Hydrogen in a spherical cavity with a Robin wall: Temple and Lehmann bounds

In atomic units, H = −½∇² − 1/r acts in the 3D continuum region r < 4, with ∂ψ/∂r = −½ψ at r = 4. Enclose E, the lowest level with ℓ = 3. Levels are counted within that sector.

Bounds, including intermediate ones, are rounded outwards (lower ones down, upper ones up). Gaps and percentages come from the printed numbers.

If E < ρ ≤ E₂, the second level, then (H − E)(H − ρ) ≥ 0. That gives Temple's E ≥ ⟨H⟩ − variance/(ρ − ⟨H⟩) whenever ⟨H⟩ < ρ. A polynomial with one node whose local energy Hψ/ψ is proved to exceed 2.02 shows that E₂ does too. Rounding down, take ρ = 2.

Put r = 4x and write the radial function as r³ f(x). On 0 < x < 1,
  Hf = [−x f″ − 8f′ − 8f]/(32x).
The measure is x⁸ dx, and f needs f′(1) = −5f(1). The first three basis functions are
  f₁ = 6 − 5x,  Hf₁ = −(1/4)/x + 5/4
  f₂ = 7x − 6x²,  Hf₂ = −(7/4)/x + 13/8 + (3/2)x
  f₃ = 8x² − 7x³,  Hf₃ = −9/2 + (73/16)x + (7/4)x²
i, j | ⟨fᵢ, fⱼ⟩ | ⟨fᵢ, Hfⱼ⟩ | ⟨Hfᵢ, Hfⱼ⟩
1, 1 | 3/11 | 23/144 | 421/4032
1, 2 | 27/110 | 589/3960 | 253/2304
2, 2 | 32/143 | 229/1584 | 8153/63360
1, 3 | 191/858 | 367/2640 | 7243/63360
2, 3 | 8/39 | 9599/68640 | 18287/126720
3, 3 | 37/195 | 955/6864 | 93701/549120

Alone, f₁ has ⟨H⟩ = 253/432 ≈ 0.5856 and variance 0.03987. Subtracting 0.03987/1.414 ≈ 0.0282 gives E ≥ 0.5574.
The 2×2 secular equation 70848ε² − 195152ε + 87737 = 0 has roots 0.56581 and 2.1888 (rounded up), so E ≤ 0.56581. Lehmann's vector, which maximizes the Temple bound, is near
  f = 11f₁ − 6f₂ = 66 − 97x + 36x²,
  Hf = (31/4)/x + 4 − 9x,
with ⟨H⟩ = 504257/891216 ≈ 0.5658078 and variance 7.743e-5. Subtracting 7.743e-5/1.434 ≈ 0.0000540 gives E ≥ 0.5657538.
The 3×3 secular equation ε³ − 7.29094ε² + 13.3224ε − 5.38492 ≈ 0 has roots 0.56581, 2.0249 and 4.7004 (rounded up), so E ≤ 0.56581. Lehmann's vector is near
  f = 14f₁ − 6f₂ − f₃ = 84 − 112x + 28x² + 7x³,
  Hf = 7/x + 49/4 − (217/16)x − (7/4)x²,
with ⟨H⟩ = 138953/245520 ≈ 0.5659539 and variance 2.803e-4. Subtracting 2.803e-4/1.434 ≈ 0.0001955 gives E ≥ 0.565758.

More polynomials close the gap, which is given relative to Δ = E₂ − E ≈ 1.46:
functions | Ritz upper | Temple with Ritz's vector | Lehmann lower | gap/Δ | seconds
1 | 0.586 | 0.557 | 0.557 | 0.020 | 0.001
2 | 0.565805 | 0.565748 | 0.565756 | 3.4e-5 | 0.002
3 | 0.565804 | 0.565739 | 0.565759 | 3.1e-5 | 0.002
4 | 0.56579239 | 0.56579212 | 0.56579223 | 1.1e-7 | 0.004

At ρ = 2, raising the lower bound from 0.565759 to 0.56579223 closes 74% of the 3-function gap.

Local-energy bounds on the lowest level at four values of ℓ:
ℓ | lower | upper
0 | −0.5080 | −0.5079
1 | −0.0700 | −0.0699
2 | 0.2250 | 0.2251
3 | 0.5657 | 0.5658
So E lies above the lowest levels of ℓ = 0, 1 and 2.